The anatomy of a DQG certificate for HBeMg with Mg–Be–H at 135°, (5e, 9o)

The model geometry is linear, with these bond lengths in Å: Mg–Be 2.59; Be–H 1.36. From there the angle Mg–Be–H is set to 135°. H is the Coulomb Hamiltonian of 5 electrons in the 9 natural orbitals of a ²A′ CASSCF/def2-TZVP solution, with 6 inner orbitals (5 a′, 1 a″) kept full. This finite model is defined by its integrals in double precision, and its lower bounds say nothing about the continuum.

Orbitals (Cs labels; main atomic weights):
1 (a′): σ(Be–H); H 1s 69%, Be 2s 23%
2 (a′): σ(Mg–Be); Mg 3s 61%, Be 2s 24%
3 (a′): σ*(Mg–Be); Mg 3s 33%, Mg 3p 26%, Be 2s 24%
4 (a′): in-plane π(Mg–Be); Mg 3p 46%, Be 2p 40%, non-valence 10%
5 (a″): π(Mg–Be); Mg 3p 57%, Be 2p 30%, non-valence 13%
6 (a′): σ*(Mg–Be, Be–H); Mg 3p 70%, Be 2s 13%
7 (a′): σ*(Be–H); Be 2p 65%, H 1s 18%
8 (a″): π*(Mg–Be); Be 2p 46%, Mg 3p 39%, non-valence 15%
9 (a′): in-plane π*(Mg–Be); Mg 3p 38%, Be 2p 34%, non-valence 24%

The determinant Φ with occupations |221000000⟩ and unpaired spins up lies at −214.7597 hartree. E is H's lowest doublet eigenvalue, in millihartree (mEh) from there, and −E will be called the correlation energy. Which spin and symmetry blocks of the D, Q and G conditions carry the lower bound, and which squares hold its slack?

Energy bounds are rounded outwards (lower ones down, upper ones up). The gaps and percentages that follow come from the printed numbers, except the channels' shares in Φ and Ψ, which are rounded to add up to 100%.

⟨H⟩ is linear in the one- and two-electron density matrices (the moments), so its minimum under conditions that every state obeys is a lower bound, here certified in interval arithmetic. The minimizing moments are called the optimum. With annihilators a, occupations n = a†a and their total N, ⟨B†B⟩ ≥ 0 for any linear combination B of monomials aa (D), a†a† (Q) or a†a (G). For aaa (T1) or a†aa (T2), the three-electron terms cancel in ⟨B†B + BB†⟩ ≥ 0. T2′ is ⟨B†B + CC†⟩ ≥ 0, where C is of type a†aa and B adds single annihilators to it. The moments are averaged over the doublet (Φ's and Ψ's below, too), and obey the sum rules ⟨S²⟩ = 3/4 and ⟨X(N − 5)⟩ = 0 for X = 1 or a†a. So the 5 electrons form 4 singlet and 6 triplet pairs, and the 13 holes 24 and 54. The singlet operators are P(p,q) = (a_p↑a_q↓ + a_q↑a_p↓)/√2, P(p,p) = a_p↑a_p↓ and C(p,q) = (a†_p↑a_q↑ + a†_p↓a_q↓)/√2, and the triplets are represented by R(p,q) = a_p↑a_q↑ and M(p,q) = a†_p↑a_q↓. Each condition thus splits into a singlet and a triplet channel, which are matrices with a row for each operator.

Full CI (980 ²A′ functions) gives a state Ψ with the leading weights |221000000⟩ 0.906, |211100000⟩ 0.021, |201020000⟩ 0.014, |201200000⟩ 0.011, |210010010⟩ 0.0089, |211001000⟩ 0.0054 and occupations 1.978, 1.879, 0.982, 0.051, 0.039, 0.026, 0.018, 0.013, 0.013. Ψ proves E ≤ −56.063 and is numerically exact, so a lower bound's gap to that is its own slack. DQG gives E ≥ −64.37 in 1.7 s, a gap of 8.307 mEh, or 15% of the correlation energy.

The multipliers found write H − L = Σ w B†B, with L the bound and w ≥ 0 in mEh, up to the sum rules and the spin average. So in Φ the squares add up to −L = 64.37 mEh. These are the largest, with the leading terms of each normalized B (all such details are uncertified).
block | terms of B that annihilate Φ | its other terms | w | ⟨B†B⟩ in Φ | product
G singlet A′ | 0.52 C(1,7) + 0.35 C(2,3) + 0.30 C(3,4) + … | −0.18 C(3,3) + 0.14 C(1,1) + 0.11 C(3,2) + 0.08 C(4,3) + 0.06 C(7,1) + … | 628 | 0.018 | 11.3
D singlet A′ | 0.41 P(8,8) + 0.36 P(5,5) + 0.35 P(9,9) + … | 0.17 P(2,2) + 0.09 P(2,3) + 0.05 P(1,1) + 0.04 P(1,3) + 0.03 P(1,2) | 269 | 0.036 | 9.68
D singlet A′ | 0.55 P(5,8) − 0.35 P(6,9) − 0.28 P(4,9) + … | −0.21 P(2,3) + 0.08 P(2,2) + … | 248 | 0.028 | 6.94
G singlet A″ | 0.79 C(2,5) − 0.42 C(3,8) − 0.20 C(1,8) + … | 0.14 C(5,2) − 0.10 C(8,3) − 0.04 C(8,1) + … | 222 | 0.027 | 5.99
That is 53% of the sum.

In Ψ they add up to the gap, and the bound would be exact if every B annihilated Ψ. These are the largest there.
block | terms of B that annihilate Φ | its other terms | w | ⟨B†B⟩ in Ψ | product
G singlet A′ | 0.52 C(1,7) − 0.26 C(2,3) + 0.23 C(3,7) + … | −0.27 C(2,2) + 0.26 C(1,1) − 0.08 C(3,2) + … | 338 | 0.0018 | 0.608
G triplet A′ | 0.47 M(2,6) − 0.44 M(2,4) + 0.33 M(2,7) + … | 0.09 M(3,3) − 0.04 M(6,2) + 0.04 M(4,2) + 0.03 M(3,2) − 0.02 M(7,3) + … | 257 | 0.0021 | 0.540
G singlet A′ | 0.52 C(1,7) + 0.35 C(2,3) + 0.30 C(3,4) + … | −0.18 C(3,3) + 0.14 C(1,1) + 0.11 C(3,2) + 0.08 C(4,3) + 0.06 C(7,1) + … | 628 | 0.00080 | 0.502
G singlet A′ | 0.53 C(1,7) − 0.27 C(1,6) + 0.25 C(6,7) + … | −0.33 C(1,1) + 0.22 C(2,2) + 0.22 C(3,3) + 0.05 C(7,1) + … | 854 | 0.00058 | 0.495
That is 26% of the sum.

Each channel's share of those two sums, over all its squares before rounding, and the bound without it:
channel | rows | in Φ | in Ψ | E ≥ without it | factor on the gap
D singlet | 45 | 33% | 16% | −89.9 | ×4.07
D triplet | 36 | 1% | 6% | −67.19 | ×1.34
Q singlet | 45 | 4% | 5% | −65.33 | ×1.12
Q triplet | 36 | < 1% | < 1% | −64.37 | ×1.00
G singlet | 81 | 47% | 48% | −118.2 | ×7.48
G triplet | 81 | 15% | 25% | −68.46 | ×1.49

Without the G singlet, the optimum violates G, for example on orbitals 1 [σ(Be–H)], 2 [σ(Mg–Be)] and 6 [σ*(Mg–Be, Be–H)]. Take B₁ = a†₁↑a₆↑ and B₂ = a†₁↑a₂↑.
rounded mean of | Ψ | optimum
B₁†B₁ = (1−n₁↑)n₆↑ = n₆↑ − n₁↑n₆↑ | 0.003 | 0.014
B₂†B₂ = (1−n₁↑)n₂↑ = n₂↑ − n₁↑n₂↑ | 0.010 | 0.006
B₁†B₂ = (1 − n₁↑)a†₆↑a₂↑ | 0.000 | −0.044
In the last column the cross term's size exceeds the Cauchy–Schwarz limit √(0.014×0.006) = 0.009. For B = B₁ + B₂, ⟨B†B⟩ = 0.014 + 0.006 − 2×0.044 = −0.068, against 0.013 in Ψ.

Without the D singlet, the optimum violates D, for example on orbital 3 [σ*(Mg–Be)]. For B = a₃↓a₃↑, B†B = n₃↑n₃↓ has the mean 0.002 in Ψ, but −0.031 in that optimum.

Without the G triplet, the optimum violates G, for example on orbitals 1 [σ(Be–H)] and 2 [σ(Mg–Be)]. Take B₁ = a†₂↑a₂↓ and B₂ = a†₁↑a₂↓.
rounded mean of | Ψ | optimum
B₁†B₁ = (1−n₂↑)n₂↓ = n₂↓ − n₂↑n₂↓ | 0.024 | 0.004
B₂†B₂ = (1−n₁↑)n₂↓ = n₂↓ − n₁↑n₂↓ | 0.010 | −0.005
B₁†B₂ = −n₂↓a†₁↑a₂↑ | −0.001 | −0.020
The last column's −0.005 for B₂ is already impossible, and the cross term makes it worse. For B = B₁ + B₂, ⟨B†B⟩ = 0.004 − 0.005 − 2×0.020 = −0.041, against 0.032 in Ψ.

Without the D triplet, the optimum violates D, for example on orbitals 5 [π(Mg–Be)], 6 [σ*(Mg–Be, Be–H)], 7 [σ*(Be–H)] and 8 [π*(Mg–Be)]. Take B₁ = a₇↑a₆↑ and B₂ = a₈↑a₅↑.
rounded mean of | Ψ | optimum
B₁†B₁ = n₆↑n₇↑ | 0.0002 | 0.0020
B₂†B₂ = n₅↑n₈↑ | 0.0003 | −0.0002
B₁†B₂ = a†₆↑a†₇↑a₈↑a₅↑ | 0.0001 | −0.0028
The last column's −0.0002 for B₂ is already impossible, and the cross term makes it worse. For B = B₁ + B₂, ⟨B†B⟩ = 0.0020 − 0.0002 − 2×0.0028 = −0.0038, against 0.0007 in Ψ.

Without the Q singlet, the optimum violates Q, for example on orbitals 2 [σ(Mg–Be)] and 3 [σ*(Mg–Be)]. Take B₁ = a†₂↑a†₂↓ and B₂ = a†₃↑a†₃↓.
rounded mean of | Ψ | optimum
B₁†B₁ = (1−n₂↑)(1−n₂↓) = 1 − n₂↑ − n₂↓ + n₂↑n₂↓ | 0.037 | 0.054
B₂†B₂ = (1−n₃↑)(1−n₃↓) = 1 − n₃↑ − n₃↓ + n₃↑n₃↓ | 0.020 | 0.031
B₁†B₂ = a₂↓a₂↑a†₃↑a†₃↓ = a†₃↑a†₃↓a₂↓a₂↑ | 0.000 | −0.056
In the last column the cross term's size exceeds the Cauchy–Schwarz limit √(0.054×0.031) = 0.041. For B = B₁ + B₂, ⟨B†B⟩ = 0.054 + 0.031 − 2×0.056 = −0.027, against 0.057 in Ψ.

Dropping a single symmetry block of G gives these lower bounds, and factors on the gap.
symmetry | rows | singlet | triplet
A′ | 53 | −110.8 (×6.59) | −68.32 (×1.48)
A″ | 28 | −72.60 (×1.99) | −64.47 (×1.01)

Adding three-index channels to DQG, one at a time:
added | rows | E ≥ | gap closed | seconds
T1 doublet | 240 | −63.25 | 13% | 3.1
T1 quartet | 84 | −64.34 | 0.4% | 1.9
T2′ doublet | 738 | −56.426 | 96% | 25
T2′ quartet | 324 | −60.99 | 41% | 4.3
all four | 1386 | −56.411 | 96% | 33